Two coupled potential curves

(a) A particle on the line with two internal states has H = −d²/dx² + [[V₁, C], [C, V₂]] (ħ²/2m = 1), with V₁ = x², V₂ = x² − 4x and C = x. Enclose its lowest energy E₀.
(b) As in (a), with C = 2x.

Bounds are rounded outwards (lower ones down, upper ones up). Gaps and percentages come from the rounded numbers as printed.

(a) Each channel obeys −d²/dx² ≥ W′ − W² with a W of its own. So with Uᵢ = Vᵢ + Wᵢ′ − Wᵢ², H ≥ E if U₁ > E and (U₁ − E)(U₂ − E) ≥ C² everywhere.

Take W₁ = W₂ = 3x/5 − 6/5, and E = −4. Then
  U₁ − E = 16x²/25 + 36x/25 + 79/25 = (16/25)(x + 9/8)² + 47/20
  U₂ − E = 16x²/25 − 64x/25 + 79/25
  (U₁ − E)(U₂ − E) − C² = 256x⁴/625 − 448x³/625 − 401x²/625 − 2212x/625 + 6241/625 = (x − 2)²[(256/625)(x + 9/8)² + 1219/3625] + (16/29)(x − 69/20)²
so E₀ ≥ −4.

Upper bound. Put exp(−a(x − bᵢ)²/2) in channel i, with overlap exp(−a(b₁ − b₂)²/4). For a = 1, b₁ = 2 and b₂ = 2, the channels' energies are 1/2 + 1/2 + 4 = 5 and 1/2 + 1/2 − 4 = −3, and their coupling is 2. So E₀ ≤ 1 − √(4² + 4) = 1 − 2√5 < −3.472.

So −4.000 ≤ E₀ ≤ −3.472, a gap of 53% of the height above the lower adiabatic curve's minimum (1.00). Numerically (uncertified) E₀ ≈ −3.4861. On the same scale the lower bound misses it by 51%, and the upper by 1.4%.

(b) Take W₁ = W₂ = 2x/3 − 4/3, and E = −27/5. Then
  U₁ − E = 5x²/9 + 16x/9 + 193/45 = (5/9)(x + 8/5)² + 43/15
  U₂ − E = 5x²/9 − 20x/9 + 193/45
  (U₁ − E)(U₂ − E) − C² = 25x⁴/81 − 20x³/81 − 86x²/27 − 772x/405 + 37249/2025 = (25/81)(x² − 2x/5 − 31/5)² + (16/27)(x − 29/10)² + 116/75
so E₀ ≥ −27/5 = −5.4.

Take W₁ = x/2 − 1 and W₂ = 5x/6 − 2, and E = −41/8. Then
  U₁ − E = 3x²/4 + x + 37/8 = (3/4)(x + 2/3)² + 103/24
  U₂ − E = 11x²/36 − 2x/3 + 47/24
  (U₁ − E)(U₂ − E) − C² = 11x⁴/48 − 7x³/36 − 257x²/144 − 9x/8 + 1739/192 = (11/48)(x² − 14x/33 − 29/6)² + (925/2376)(x − 2453/925)² + 64327/66600
so E₀ ≥ −41/8 = −5.125.

For a = 1, b₁ = 5/2 and b₂ = 5/2, the channels' energies are 1/2 + 1/2 + 25/4 = 29/4 and 1/2 + 1/2 − 15/4 = −11/4, and their coupling is 5. So E₀ ≤ 9/4 − √(5² + 25) = 9/4 − 5√2 < −4.821.

So −5.125 ≤ E₀ ≤ −4.821, a gap of 30% of the height above the lower adiabatic curve's minimum (1.00). Numerically (uncertified) E₀ ≈ −4.8284. On the same scale the lower bounds −5.400 and −5.125 miss it by 57% and 30%, and the upper by 0.74%.